The best shape of cluster for the Hubbard model on the triangular lattice at n = 1/5

Spin-½ electrons move on an infinite two-dimensional lattice. The bond vectors, in the lattice basis, are (1,0), (0,1), (1,1). Each site has six bonds.

  H = −Σ_bonds t T_ij + Σ_sites U d_i,

with T_ij = Σ_σ (c†_iσ c_jσ + h.c.), n_i = n_i↑ + n_i↓ and d_i = n_i↑ n_i↓. Here t = 1 and U = 8. There are n = 1/5 electrons per site, and e is the ground-state energy per site.

Which of these clusters of seven sites gives the highest lower bound on e? Sites are named by position, so 10 is the site at (1,0).
  (a) 00 01 02 10 21 22 31
  (b) 00 01 02 10 12 21 23
  (c) 01 02 10 11 13 21 22
  (d) 00 01 02 11 12 21 32
  (e) 00 01 02 10 11 12 23
  (f) 00 01 02 03 11 12 13
  (g) 00 01 02 10 11 12 21
  (h) 00 01 02 10 11 12 22
  (i) 00 01 10 11 12 21 22

Bounds are rounded outwards (lower ones down, upper ones up). Gaps come from the printed numbers.

Averaging a ground state over the lattice's symmetries keeps its energy and gives equivalent terms equal means. So if a cluster operator h has the same total coefficient, for each type of term, as one cell of H − μ Σ n_i, then e − 0.2μ = ⟨h⟩, which is at least the lowest level λ of h over all sectors of particle number and Sᶻ. Each bound has its own best μ, and a cluster's means refer to a mixture of the lowest states of h with the right density. A cell has three bonds, so with the sites numbered as listed, equal weights are:
cluster | bonds | shape | weight of a bond | of a site
(a) | 12 14 23 45 56 57 | tree | 1/2 | 1/7
(b) | 12 14 23 25 35 46 57 | triangle, four dangling sites | 3/7 | 1/7
(c) | 12 14 25 34 36 46 47 67 | two triangles, three dangling sites | 3/8 | 1/7
(d) | 12 14 23 24 25 35 45 46 67 | three triangles, two dangling sites | 1/3 | 1/7
(e) | 12 14 15 23 25 26 36 45 56 67 | four triangles, one dangling site | 3/10 | 1/7
(f) | 12 15 23 25 26 34 36 37 47 56 67 | five triangles | 3/11 | 1/7
(g) | 12 14 15 23 25 26 36 45 47 56 57 | five triangles | 3/11 | 1/7
(h) | 12 14 15 23 25 26 36 45 56 57 67 | five triangles | 3/11 | 1/7
(i) | 12 13 14 24 25 34 36 45 46 47 57 67 | six triangles | 1/4 | 1/7

Upper bounds come from trial states. Uncorrelated sites, filled at random so as to minimize just the on-site terms, have energy 0. A Hartree–Fock state with no appreciable local spins and about equal densities on all sites gives e ≤ −0.9146. Separate strips holding 5/6 of the bonds, in matrix-product states of bond dimension 50, give e ≤ −0.8539. A gap is the distance from a lower bound to −0.9146, relative to the energy 0.9146 gained over the uncorrelated sites.

Each bound is at its best μ. N lists the particle numbers in one optimal mixture, with uncertified probabilities.
cluster | equal weights | optimized weights | gap | N | seconds
(a) | −1.2973 | −1.1668 | 28% | 1 (0.60), 2 (0.40) | 0.6
(b) | −1.3314 | −1.1654 | 27% | 1 (0.60), 2 (0.40) | 1
(c) | −1.3453 | −1.1635 | 27% | 1 (0.60), 2 (0.40) | 0.7
(d) | −1.3436 | −1.1615 | 27% | 1 (0.60), 2 (0.40) | 1
(e) | −1.3009 | −1.1601 | 27% | 1 (0.60), 2 (0.40) | 1
(f) | −1.2288 | −1.1600 | 27% | 1 (0.60), 2 (0.40) | 0.7
(g) | −1.2418 | −1.1594 | 27% | 1 (0.60), 2 (0.40) | 1
(h) | −1.2597 | −1.1592 | 27% | 1 (0.60), 2 (0.40) | 1
(i) | −1.2227 | −1.1583 | 27% | 1 (0.60), 2 (0.40) | 0.7

Cluster (i) is best either way. Reweighting helps (d) most, by 0.1821.

The weights of (a), at μ = −5.38, round to
  h = −0.57 T_12 − 0.74 T_14 − 0.29 T_23 − 0.74 T_45 − 0.66(T_56 + T_57)/2 + 1.69 d_1 + 1.09 d_2 + 0.34 d_3 + 1.95 d_4 + 1.97 d_5 + 0.96(d_6 + d_7)/2 + 1.19 n_1 + 0.78 n_2 + 0.25 n_3 + 1.35 n_4 + 1.27 n_5 + 0.54(n_6 + n_7)/2.
With 0, 1, 2, … electrons the lowest levels are about 0.00, −0.091, −0.090, 0.05, 0.26, 0.68, 1.27, 1.98, 2.73, 3.96, 5.48, 7.80, 10.68, 14.47, 18.76. The proved minimum gives e ≥ −0.0913 − 5.38 × 0.2 = −1.1673. A separate certificate, not shown, has less rounded coefficients, and its own minimum over all particle numbers gives −1.1668.

For (i), at μ = −5.25, h is the sum over rows of the coefficient times the average of the operators.
operators | equal share | mean at equal shares (uncertified) | optimized coefficient, rounded
T_ij, total −3:
  T_12, T_13, T_25, T_36, T_57, T_67 | 1/2 | 0.33 | −0.47
  T_14, T_24, T_34, T_45, T_46, T_47 | 1/2 | 0.51 | −2.53
d_i, total 8:
  d_1, d_2, d_3, d_5, d_6, d_7 | 6/7 | 0.002 | 4.6
  d_4 | 1/7 | 0.02 | 3.4
n_i, total 5.25:
  n_1, n_2, n_3, n_5, n_6, n_7 | 6/7 | 0.17 | 2.95
  n_4 | 1/7 | 0.40 | 2.3
The levels are about 0.00, −0.108, −0.109, 0.37, 0.86, 1.44, 2.05, 3.07, 4.17, 5.39, 6.66, 8.02, 9.42, 12.58, 18.50. The proved minimum gives e ≥ −0.1087 − 5.25 × 0.2 = −1.1587. A separate certificate with less rounded coefficients gives −1.1583. Equal weights let ⟨n_4⟩ exceed ⟨n_1⟩ by 0.23, and the optimum brings both to about 0.20.

The gap 0.2437 of (i) splits among the terms of H by the difference of their uncertified means:
term | coefficient per site | mean in the bound | in the best trial state | part of the gap
T_ij | −3 | 0.3948 | 0.3315 | 0.190
d_i | 8 | 0.0033 | 0.0100 | 0.054

Two shapes can share H, each adding its own λ. Pairing (i) with (a), (b), (c), (d), (e), (f), (g) or (h) gains nothing at this precision.

Result: −1.1583 ≤ e ≤ −0.9146, a gap of 27%. The lower bound comes from the separate certificate for cluster (i).

With U tripled, the optimized bounds become (a) −1.1521, (b) −1.1488, (c) −1.1440, (d) −1.1386, (e) −1.1347, (f) −1.1345, (g) −1.1327, (h) −1.1321 and (i) −1.1294, so the lead is unchanged.